17 electrons in a three-dimensional parabolic dot

N = 17 electrons have H = Σ½(pᵢ² + rᵢ²) + ΣV(rᵢⱼ) on ℝ³, in oscillator units, with V = 0.25/r for each of 136 pair distances r. This is Hooke's atom with ω = 16 in atomic units. E is the ground-state energy.

Bounds are rounded outwards (lower ones down, upper ones up). Gaps come from the printed numbers.

Filling shells gives 2 × 1.5 + 6 × 2.5 + 9 × 3.5 = 49.5 for V = 0, of which 48 is internal. Keeping fractions x of the internal kinetic energy and y of the trap leaves 48√(xy).

Tangent: convexity in r² gives 1/r ≥ 3/(2 × 2.6) − r²/(2 × 2.6³). Over 136 pairs that uses 17 × 0.25/2.6³ = 0.24181 of the trap, so E ≥ 1.5 + 48√0.75819 + 51/2.6, at least 62.91.

Pairs: give them 0.05 of the kinetic energy and 0.29 of the trap, as 0.1p²/17 + 0.29r²/34 + 0.25/r each. Its levels are certified to be at least 0.1657 if even and 0.1677 if odd, and the Young diagram [2⁸,1] allows the most even pairs, (136 − 56)/2 = 40. So E ≥ 1.5 + 48√(0.95 × 0.71) + 40 × 0.1657 + 96 × 0.1677 ≥ 63.64. Giving them everything, as Hall and Post do, yields 55.47.

Onsager: centre a countercharge 17 on the centre of mass, ρ = 0, filling a ball of radius 2.55. Its potential is at least 25.5(1 − ρ²/19.5075)/2.55, and its self-energy is 173.4/2.55. Spreading each electron in a ball of radius 2.55/∛17 costs at most 0.9∛17/2.55. As field energy is positive, ΣV + 0.25631 × ½Σρᵢ² ≥ 0.25 × (102.000 − 15.428) up to rounding, so E ≥ 1.5 + 48√0.74369 + 21.643, at least 64.53.

From above, average the C(12, 9) determinants of least quanta at internal frequency Ω. By relative quanta q, with 1/r in units of √(Ω/2π):
q | pairs | ⟨1/r⟩ | product
0 | 1579/88 | 2 | 35.886
1 | 5931/88 | 4/3 | 89.864
2 | 1623/88 | 7/6 | 21.517
3 | 2565/88 | 1 | 29.148
4 | 135/44 | 11/12 | 2.813
The sum is 179.228, so the energy is 1.5 + 24(Ω + 1/Ω) + 17.875√Ω, and Ω = 0.84 gives E ≤ 66.62.

Relative to the shift 66.62 − 49.5, the gaps are 22% for the tangent, 17% for pairs and 12% for Onsager, so 64.53 ≤ E ≤ 66.62.

For other N:
N | free | tangent point | tangent bound | radius | Onsager | Ω | upper
8 | 18 | 2.3 | 21.14 | 2.25 | 21.28 | 0.89 | 22.02
16 | 46 | 2.6 | 57.91 | 2.5 | 59.29 | 0.85 | 61.22
18 | 53 | 2.65 | 67.99 | 2.55 | 69.88 | 0.84 | 72.13
34 | 123 | 3 | 172.19 | 2.85 | 180.72 | 0.79 | 185.88